Young-diagram inequalities for an SU(3) strip with five sites, one square and one pentagon per cell

For each n ∈ ℤ, the sites aₙ, bₙ, cₙ, dₙ and fₙ have three states (colours), P swaps two sites, and

H = Σₙ [P(aₙ, bₙ) + P(cₙ, dₙ) + P(aₙ, cₙ) + P(bₙ, dₙ) + 2 [P(cₙ, fₙ) + P(fₙ, aₙ₊₁) + P(dₙ, bₙ₊₁)]].

Bound the ground-state energy per cell, e, in exact rationals.

Bounds and percentage ranges are rounded outwards (lower ends down, upper ends up). The gap and percentages come from the printed bounds.

Averaged over n, let x = ⟨P(aₙ, bₙ) + P(cₙ, dₙ)⟩/2, y = ⟨P(aₙ, cₙ)⟩, z = ⟨P(bₙ, dₙ)⟩, u = ⟨P(cₙ, fₙ) + P(fₙ, aₙ₊₁)⟩/2 and v = ⟨P(dₙ, bₙ₊₁)⟩, so that e = 2x + y + z + 4u + 2v. A block here is two groups of sites, with one coupling inside each and one between them. The sum P(A) of all swaps in a group equals Σ(column − row) over the boxes of its Young diagram, which has at most three rows and is written by row lengths. The swaps across are P(A; B) = P(A ∪ B) − P(A) − P(B), and α⊗β → γ gives the diagrams of A, B and A ∪ B. A block's lowest level, averaged over its images under the lattice's symmetries, is a linear inequality on the means, and a linear program combines these.

Single bonds give x ≥ −1, y ≥ −1, z ≥ −1, u ≥ −1 and v ≥ −1, so e ≥ −2 − 1 − 1 − 4 − 2 = −10. Such blocks of three gain nothing in x, y, z, u and v alone.

Blocks of four sites:
- P(a₁, d₁; b₁, c₁) is least for [11]⊗[2] → [211], at −2 + 1 − 1 = −2, tied with [2]⊗[11] → [211] and [2]⊗[2] → [22], so 2x + y + z ≥ −2 (the last optimum had −4).
Then e = (2x + y + z) + 4u + 2v ≥ −2 − 4 − 2 = −8. An optimal point is x = −1, y = 0, z = 0, u = −1, v = −1. Such blocks of five or six gain nothing in x, y, z, u and v alone.

Bring in the uncoupled p = ⟨P(cₙ, aₙ₊₁)⟩, which must cancel in the end:
- P(a₁, d₁, f₁, a₂; c₁) is least for [22]⊗[1] → [221], at −2 − 0 = −2, tied with [31]⊗[1] → [311], so x + y + u + p ≥ −2.
- P(b₁, c₁, b₂; d₁) is least for [21]⊗[1] → [211], at −2 − 0 = −2, so x + z + v ≥ −2.
- 2P(c₁, a₂; f₁) − P(c₁, a₂) is least for [11]⊗[1] → [111], at 2(−3 + 1) − (−1) = −3, tied with [2]⊗[1] → [21], so 4u − p ≥ −3.
Then e = (1/5)(2x + y + z) + (4/5)(x + y + u + p) + (4/5)(x + z + v) + (4/5)(4u − p) + (6/5)v ≥ −2/5 − 8/5 − 8/5 − 12/5 − 6/5 = −36/5 = −7.2. An optimal point is x = 0, y = −1, z = −1, u = −4/5, v = −1, p = −1/5.

All two-group blocks of up to six among seven consecutive sites (ordered a₁, b₁, c₁, d₁, f₁, a₂, …), with 19 unknowns, give e ≥ −7.1497 from 16 inequalities, a separate certificate that is not printed. The uncoupled p was picked with hindsight, by trying subsets of the means in this program's certificate.

From above, take products of antisymmetrized blocks. A swap is −1 inside one, and between blocks its mean is the chance of equal colours. Periods of 1 and 2 cells were searched.
- Single sites, repeated every cell: give colour 1 to a₁, d₁, colour 2 to b₁, c₁ and colour 3 to f₁. Then x = 0, y = 0, z = 0, u = 0 and v = 0, so e ≤ 0.
- Pairs, repeated every two cells: antisymmetrize d₁b₂ in colours {1, 2}, f₁a₂ in colours {1, 2}, d₂b₃ in colours {1, 3} and f₂a₃ in colours {1, 2}; give colour 3 to c₁, c₂. Then x = (1/4 + 2×1/2 + 0)/4 = 5/16, y = 0, z = 1/4, u = (−2×1 + 2×0)/4 = −1/2 and v = −1, so e ≤ −25/8 = −3.125.
- Up to three sites, repeated every two cells: antisymmetrize c₁f₁a₂ in a singlet, d₁b₂ in colours {1, 2}, c₂f₂a₃ in a singlet and d₂b₃ in colours {1, 3}. Then x = 1/3, y = 1/3, z = 1/4, u = −1 and v = −1, so e ≤ −19/4 = −4.75.

Numerically, weighted clusters of 9 sites certify e ≥ −6.200 (0.4 s for the best cluster tried), and a matrix-product state of bond dimension 32 certifies e ≤ −5.582 (4 s). The gap between the rational bounds −7.1497 (from all two-group blocks) and −19/4 is 2.40, about 27% of the best upper bound's depth below the infinite-temperature energy of 10/3. By the numerical bounds, the rational lower bound's own error is 39 to 66% of that gap.

The matrix-product state has x = −0.0982, y = −0.0114, z = −0.1336, u = −0.9142, v = −0.7922 and p = −0.7054 (uncertified). Its excess over −36/5, which includes its own error, is the sum of each inequality's slack times its multiplier:

inequality | slack | multiplier | product
2x + y + z ≥ −2 | 1.6586 | 1/5 | 0.3317
x + y + u + p ≥ −2 | 0.2708 | 4/5 | 0.2166
x + z + v ≥ −2 | 0.9760 | 4/5 | 0.7808
4u − p ≥ −3 | 0.0486 | 4/5 | 0.0389
v ≥ −1 | 0.2078 | 6/5 | 0.2494

These products, from the rounded means, add up to 1.6174.